Temple and Schur bounds for Ni₅ as a bow tie

All 5 sites are Ni²⁺ (s = 1). H = Σ J Sᵢ·Sⱼ over 6 bonds (model values, cm⁻¹):
J = 24 on 1–2
J = 20 on 1–3, 1–4, 1–5, 2–3, 4–5
Bound E(S), the lowest energy of total spin S, and find the ground state's spin.

Bounds are rounded outwards (lower ones down, upper ones up), and the squared elements w and the terms of Schur's sum are rounded up. Errors and differences come from the printed numbers.

With S(…) summing spins, H is H₀ = 20 S₂·S₃ + 20 S₄·S₅ + 20 S₁·S(2,3,4,5) plus V = 4 S₁·S₂. If S(2,3), S(4,5) and S(2,3,4,5) have spins a, b and c, H₀ has Kambe's levels ε = 10 a(a+1) + 10 b(b+1) − 10 c(c+1) + 10 S(S+1) − 100. Also 4 S₁·S₂ ≥ −4×1×(1 + 1) = −8.

By Weyl, a sector's nth level is at least its nth ε − 8; ρ is this bound for n = 2. Its first Kambe state has ⟨H⟩ = η ≥ E, where each bond of V adds J × projection factors × the dot product of the groups it joins. V's squared elements w to other states follow from 6j symbols, and only nonzero ones are listed. Temple gives E ≥ η − Σw/(ρ − η) if η < ρ. The Schur complement gives E ≥ L if L < ρ and Σ w/(ε − 8 − L) ≤ η − L.

S = 1, 15 multiplets: (a, b, c) = (1, 1, 2) at ε = −100, (0, 0, 0) at −80, (0, 1, 1) at −80, (1, 0, 1) at −80, …
  η = −100 + 4×(1/4)×(−3) = −103, and ρ = −88.
  To (0, 1, 1) at −80: w = 4²×5/9 < 8.889
  To (1, 1, 1) at −60: w = 4²×5/48 < 1.667
  To (2, 1, 2) at −60: w = 4²×3/16 = 3
  To (2, 1, 1) at −20: w = 4²×1/144 < 0.1112
  Temple: E ≥ −103 − 13.6672/15 ≥ −103.912.
  Schur: L = −103.699 works, as 8.889/15.699 + 1.667/35.699 + 3/35.699 + 0.1112/75.699 ≤ 0.5663 + 0.0467 + 0.0841 + 0.0015 = 0.6986 ≤ 0.699.

S = 0, 6 multiplets: (a, b, c) = (0, 1, 1) at ε = −100, (1, 0, 1) at −100, (1, 1, 1) at −80, (1, 2, 1) at −40, …
  η = −100 + 0 = −100. The lowest ε is degenerate, so Weyl's E ≥ −108 stands.

Diagonalization certifies −103.47946 ≤ E(1) ≤ −103.47945. Errors from that upper end, relative to η − E ≈ −103 + 103.47945 = 0.47945, with Schur and Ritz keeping the lowest Kambe states exactly:
  Weyl: ≥ −108 (943%)
  Temple: ≥ −103.912 (90%)
  1 state: ≥ −103.699 (46%), ≤ −103 (100%)
  6 states: ≥ −103.495 (3.2%), ≤ −103.380 (21%)
  9 states: ≥ −103.47964 (0.040%), ≤ −103.4757 (0.78%)
  14 states: ≥ −103.47946 (<0.01%), ≤ −103.47945 (<0.01%)
Second-order perturbation theory, −103 − 8.889/20 − 1.667/40 − 3/40 − 0.1112/80 ≈ −103.563, is too low by 17% of η − E.

For other spins Weyl gives E(2) ≥ −88 from (1, 2, 3), E(3) ≥ −68 from (2, 2, 4), E(4) ≥ 12 from (2, 2, 4), and no less for the rest. That leaves S = 0 and 1 open. With every sector diagonalized, E(0) ≤ −103.9999 and any other spin has E ≥ −103.47946, so 0 is lowest, by at least 0.52044 cm⁻¹.